Ising model on the bcc lattice, with J₁, J₂, J₃ and J₆

The infinite bcc lattice consists of the integer points (x, y, z) with all three coordinates even or all odd, with metric R² = x² + y² + z². Each site has a spin σ = ±1, and H = Σ J σᵢσⱼ, counting each pair once, with couplings labelled by symmetry class.

class | R² | example | pairs per site
1 | 3 | (0,0,0) to (1,1,1) | 4
2 | 4 | (0,0,0) to (2,0,0) | 3
3 | 8 | (0,0,0) to (2,2,0) | 6
6 | 16 | (0,0,0) to (4,0,0) | 3

Bound the ground-state energy per site, E₀, for (J₁, J₂, J₃, J₆) = (10, −9, 9, −10), (4, 3, −1, 1), (−10, 7, 5, 1) and (−4, 2, 1, 2).

With spatial averages C = ⟨σᵢσⱼ⟩, the energy per site is E = 4J₁C₁ + 3J₂C₂ + 6J₃C₃ + 3J₆C₆. An inequality that holds in every state of a small cluster can be averaged over all the cluster's symmetry images. That makes it a linear constraint on these moments in any configuration, periodic or not. Below, a, b, c, … are the values on a cluster's sites, in order, and brackets give the classes of their pairs. Each step adds a constraint that the last optimum violates, and minimizes E again. The steps were picked from a wider search, with the final certificate known.

For (10, −9, 9, −10), E = 40C₁ − 27C₂ + 54C₃ − 30C₆. Term by term, E ≥ −151 at the moments (C₁, C₂, C₃, C₆) = (−1, 1, −1, 1).
On the triangle a (0,0,0), b (2,2,0), c (1,1,1) [ac, bc in class 1; ab in 3], ⟨(a+b+c)²⟩ = 3 + 4C₁ + 2C₃ ≥ 1, as the sum is odd, so L₁ = 1 + 2C₁ + C₃ ≥ 0. It was −2 at the last optimum; now linear programming gives E ≥ −111 at (0, 1, −1, 1).
On the right triangle a (0,0,0), b (2,0,0), c (0,2,0) [ab, ac in 2; bc in 3], (b+c−a)² ≥ 1 gives L₂ = 1 − 2C₂ + C₃ ≥ 0. It was −2; now E ≥ −84 at (0, 0, −1, 1).
On (2,0,0), (0,2,0), (0,0,2) [all pairs in class 3], (a+b+c)² ≥ 1 gives L₃ = 1 + 3C₃ ≥ 0. It was −2; now E ≥ −211/3 at (−1/3, 1/3, −1/3, 1).
On the centred tetrahedron a (0,0,0), b (2,2,0), c (1,1,1), d (2,0,2), e (0,2,2) [ac, bc, cd, ce in 1; ab, ad, ae, bd, be, de in 3], ⟨(a+b+c+d+e)²⟩ = 5 + 8C₁ + 12C₃ ≥ 1, so L₄ = 1 + 2C₁ + 3C₃ ≥ 0. It was −2/3; now E ≥ −127/2 at (−1/2, 1/2, 0, 1).
On a (0,0,0), b (2,0,0), c (0,2,0), d (1,1,1), e (0,0,2) [ad, bd, cd, de in 1; ab, ac, ae in 2; bc, be, ce in 3], ⟨(b+c+d+e−a)²⟩ = 5 + 4C₁ − 6C₂ + 6C₃ ≥ 1, so L₅ = 2 + 2C₁ − 3C₂ + 3C₃ ≥ 0. It was −1/2; now E ≥ −59 at (−1/2, 1/3, 0, 1).
On a (1,−1,−1), b (−2,0,0), c (2,0,0), d (0,2,0), e (1,1,1), f (0,0,2) [ac, ce, de, ef in 1; ae, bd, bf, cd, cf, df in 3; ab, ad, af, be in a further class 4, with R² = 11; bc in 6], ⟨(a−b+2c+d+e+f)²⟩ = 9 + 12C₁ + 8C₃ − 4C₆ ≥ 1, so L₆ = 2 + 3C₁ + 2C₃ − C₆ ≥ 0. It was −1/2; now E ≥ −289/5 at (−1/5, 1/3, −1/5, 1).
On a (0,0,−2), b (1,1,−1), c (0,−2,0), d (−2,0,0), e (0,0,0), f (2,0,0), g (0,2,0), k (1,−1,1), l (−1,1,1), m (0,0,2) [ab, be, bf, bg, ck, dl, ek, el, fk, gl, km, lm in 1; ae, ce, de, ef, eg, em in 2; ac, ad, af, ag, bk, bl, cd, cf, cm, dg, dm, fg, fm, gm, kl in 3; ak, al, bc, bd, bm, cl, dk, fl, gk in 4; am, cg, df in 6], ⟨(b+2f+2g+k+l+2m−a−c−d−e)²⟩ = 19 + 12C₁ − 6C₂ + 12C₃ − 12C₆ ≥ 1, so L₇ = 3 + 2C₁ − C₂ + 2C₃ − 2C₆ ≥ 0. It was −2/15; now E ≥ −57 at (0, 1/3, −1/3, 1).
The certificate is E + 57 = 7L₄ + 7L₅ + 6L₇ + 18(1 − C₆), in which no term is negative. From above, a search of periodic cells suggests σ = −1 only where z ≡ 0, 1 mod 4 (4-site cell, B11 order). Per cell 8 of 16, 4 of 12, 16 of 24 and 0 of 12 pairs are antiparallel, which matches the optimum, so E₀ = −57.
Relative to the ordering energy (a uniformly random configuration’s energy minus this one’s), 57, the gap went 165%, 95%, 47%, 23%, 11%, 3.5%, 1.4%, 0, and dropping one constraint reopens it to 0.50% (L₄) or 1.4% (L₇). Dropping just L₅ costs nothing. For general couplings the multipliers are J₂ + 4J₃ − 2J₁ on L₄, 2J₃ − 2J₁ − J₂ on L₅, 6J₁ − 6J₃ on L₇ and 12J₃ − 12J₁ − 3J₆ on (1 − C₆). Varying J₂ alone, the proof holds for −16 ≤ J₂ ≤ −2. Below −16 the structure is beaten by σ = −1 only where x ≡ 0 mod 2 (2-site cell, B2 order), with moments (−1, 1, 1, 1).

For (4, 3, −1, 1), E = 16C₁ + 9C₂ − 6C₃ + 3C₆. With L₁ to L₇, E ≥ −34 at (−1, −1, 1, −1).
On (0,0,0), (2,0,0), (1,1,1) [ac, bc in 1; ab in 2], (a+b+c)² ≥ 1 gives L₈ = 1 + 2C₁ + C₂ ≥ 0. It was −2; now E ≥ −18 at (0, −1, 1, −1).
On (−2,0,0), (2,0,0), (0,2,0) [ac, bc in 3; ab in 6], (a+b−c)² ≥ 1 gives L₉ = 1 − 2C₃ + C₆ ≥ 0. It was −2; now E ≥ −12 at (0, −1, 1, 1).
The certificate is E + 12 = 8L₈ + 3L₉ + (1 + C₂). Take σ = −1 only where x + y + z ≡ 0, 1 mod 4 (4-site cell, B32 order). Per cell 8 of 16, 12 of 12, 0 of 24 and 0 of 12 pairs are antiparallel, which matches the optimum, so E₀ = −12.
Relative to the ordering energy, 12, the gap went 183%, 50%, 0, and dropping one constraint reopens it to 133% (L₈) or 50% (L₉). The simpler choice of σ = −1 only where x ≡ 0 mod 2 (2-site cell, B2 order) has moments (−1, 1, 1, 1), so the certificate's nonzero term is 1 + C₂ = 2, and it lies 2 above the lower bound.

For (−10, 7, 5, 1), E = −40C₁ + 21C₂ + 30C₃ + 3C₆. With L₁ to L₉, E ≥ −74 at (1, −1, −1/3, −1).
On a (0,−2,0), b (−2,0,0), c (2,0,0), d (0,2,0), e (0,0,2) [ab, ac, ae, bd, be, cd, ce, de in 3; ad, bc in 6], ⟨(a+b+c+d+e)²⟩ = 5 + 16C₃ + 4C₆ ≥ 1, so L₁₀ = 1 + 4C₃ + C₆ ≥ 0. It was −4/3; now E ≥ −70 at (1, −1, −1/3, 1/3).
On the centred octahedron a (0,0,−2), b (0,−2,0), c (−2,0,0), d (0,0,0), e (2,0,0), f (0,2,0), g (0,0,2) [ad, bd, cd, de, df, dg in 2; ab, ac, ae, af, bc, be, bg, cf, cg, ef, eg, fg in 3; ag, bf, ce in 6], ⟨(a+b+c+d+e+f+g)²⟩ = 7 + 12C₂ + 24C₃ + 6C₆ ≥ 1, so L₁₁ = 1 + 2C₂ + 4C₃ + C₆ ≥ 0. It was −2; now E ≥ −58 at (1, −1, 0, 1).
On a (0,0,−2), b (0,−2,0), c (−2,0,0), d (0,0,0), e (2,0,0), f (0,2,0), g (−1,−1,1), k (1,−1,1), l (−1,1,1), m (1,1,1), o (0,0,2), add these lines, whose means follow the arrows:
  −(bg + bk + cg + cl + ek + em + fl + fm) − 3(dg + dk + dl + dm) − 4(go + ko + lo + mo) → −36C₁
  4do + 3(gk + gl + km + lm) + bd + cd + de + df − 2ad → 18C₂
  3(gm + kl) + 2(bo + co + eo + fo) + bc + be + cf + ef → 18C₃
  bf + ce − 2ao → 0, in class 6
  2(ag + ak + al + am) − (bl + bm + ck + cm + eg + el + fg + fk) → 0, in class 4
Over 2¹¹ states the least sum is −12, so L₁₂ = 2 − 6C₁ + 3C₂ + 3C₃ ≥ 0. It was −7; now E ≥ −49/3 at (1/3, 0, 0, −1).
On a (1,1,−1), b (0,0,0), c (2,0,0), d (0,2,0), e (2,2,0), f (1,−1,1), g (−1,1,1), k (1,1,1), l (3,1,1), m (1,3,1), o (0,0,2), p (2,0,2), r (0,2,2), s (2,2,2), add:
  −(fo + fp + go + gr + lp + ls + mr + ms) − 4(ab + ac + ad + ae + bf + bg + cf + cl + dg + dm + el + em) − 5(ko + kp + kr + ks) − 6(bk + ck + dk + ek) → −100C₁
  5(fk + gk + kl + km) + 3(bc + bd + ce + de) + 2(ak + bo + cp + dr + es + op + or + ps + rs) → 50C₂
  6(af + ag + al + am) + 4(fg + fl + gm + lm) + 2(be + cd) + bp + br + co + cs + do + ds + ep + er + os + pr → 54C₃
  3(fm + gl) → 6C₆
  2(ao + ap + ar + as) + fr + fs + gp + gs + lo + lr + mo + mp − 2(bl + bm + cg + cm + df + dl + ef + eg) → 0, in class 4
Over 2¹⁴ states the least sum is −38, so L₁₃ = 19 − 50C₁ + 25C₂ + 27C₃ + 3C₆ ≥ 0. It was −2/3; now E ≥ −81/5 at (3/10, 0, −1/15, −11/15).
The certificate is E + 81/5 = (19/10)L₁₀ + (1/2)L₁₁ + 5L₁₂ + (1/5)L₁₃. Take σ = −1 only where 2x + y − 3z ≡ 0, 2, 6, 12 mod 16 (8-site cell). Per cell 12 of 32, 12 of 24, 28 of 48 and 16 of 24 pairs are antiparallel, and the moments are (1/4, 0, −1/6, −1/3), so −81/5 ≤ E₀ ≤ −16. The gap, (1/5)·1 = 1/5, comes from L₁₃ = 1. The search did not close it.
Relative to the ordering energy, 16, the gap went 363%, 338%, 263%, 2.1%, 1.3%, and dropping one constraint widens it to 9.8% (L₁₀), 6.3% (L₁₁), 11% (L₁₂) or 2.1% (L₁₃). The simpler choice of σ = −1 only where x − z ≡ 0 mod 4 (2-site cell) has moments (0, −1/3, −1/3, 1), so the certificate's nonzero terms are L₁₀ = 2/3 and L₁₃ = 14/3, and it lies (19/10)·(2/3) + (1/5)·(14/3) = 11/5 above the lower bound.

For (−4, 2, 1, 2), E = −16C₁ + 6C₂ + 6C₃ + 6C₆. With L₁ to L₁₃, E ≥ −303/25 at (57/100, 1/2, 0, −1).
On the sites of L₁, (a+b−c)² ≥ 1 gives L₁₄ = 1 − 2C₁ + C₃ ≥ 0. It was −7/50; now E ≥ −296/25 at (1/2, 9/25, 0, −1).
On (−2,0,0), (0,0,0), (2,0,0) [ab, bc in 2; ac in 6], (a−b+c)² ≥ 1 gives L₁₅ = 1 − 2C₂ + C₆ ≥ 0. It was −18/25; now E ≥ −278/25 at (8/25, 0, 0, −1).
On a (1,1,−1), b (0,0,0), c (2,0,0), d (0,2,0), e (2,2,0), f (−1,−1,1), g (1,−1,1), k (−1,1,1), l (1,1,1), m (3,1,1), o (1,3,1), p (0,0,2), r (2,0,2), s (0,2,2), t (2,2,2), u (1,1,3), add:
  −4(ab + ac + ad + ae + bg + bk + bl + cg + cl + cm + dk + dl + do + el + em + eo + gp + gr + kp + ks + lp + lr + ls + lt + mr + mt + os + ot + pu + ru + su + tu) → −128C₁
  6(al + gl + kl + lm + lo + lu) + 2(bc + bd + bp + ce + cr + de + ds + et + pr + ps + rt + st) → 60C₂
  3(ag + ak + am + ao + gu + ku + mu + ou) + 2(gk + gm + ko + mo) → 32C₃
  6au + 2(go + km) → 10C₆
  4(af + fu) − 2(bt + cs + dr + ep) → 0, in a further class 5, with R² = 12
Over 2¹⁶ states the least sum is −50, so L₁₆ = 25 − 64C₁ + 30C₂ + 16C₃ + 5C₆ ≥ 0. It was −12/25; now E ≥ −11 at (5/16, 0, 0, −1).
The certificate is E + 11 = (1/2)L₁₁ + (5/4)L₁₅ + (1/4)L₁₆ + 3(1 + C₆). Take σ = −1 only at (0,0,−2), (1,1,−1), (−2,0,0), (0,0,0), (0,2,0), (2,2,0), (−1,1,1), (1,1,1), (1,3,1), (3,3,1), (−2,0,2), (0,2,2), (2,2,2), (3,1,3), (−1,3,3), (1,3,3), with periods (4,4,0), (4,0,4), (0,4,4) (32-site cell). Per cell 44 of 128, 48 of 96, 96 of 192 and 96 of 96 pairs are antiparallel, which matches the optimum, so E₀ = −11.
Relative to the ordering energy, 11, the gap went 10%, 7.6%, 1.1%, 0, and dropping one constraint reopens it to 5.5% (L₁₅) or 1.1% (L₁₆). Dropping just L₁₁ costs nothing. As C₁ = 5/16 + (1/16)L₁₁ − (11/64)L₁₅ − (1/64)L₁₆ + (3/16)(1 + C₆), any configuration within ε of E₀ has 5/16 − (11/80)ε ≤ C₁ ≤ 5/16 + (1/8)ε.

The searches whose results were kept took 2 s.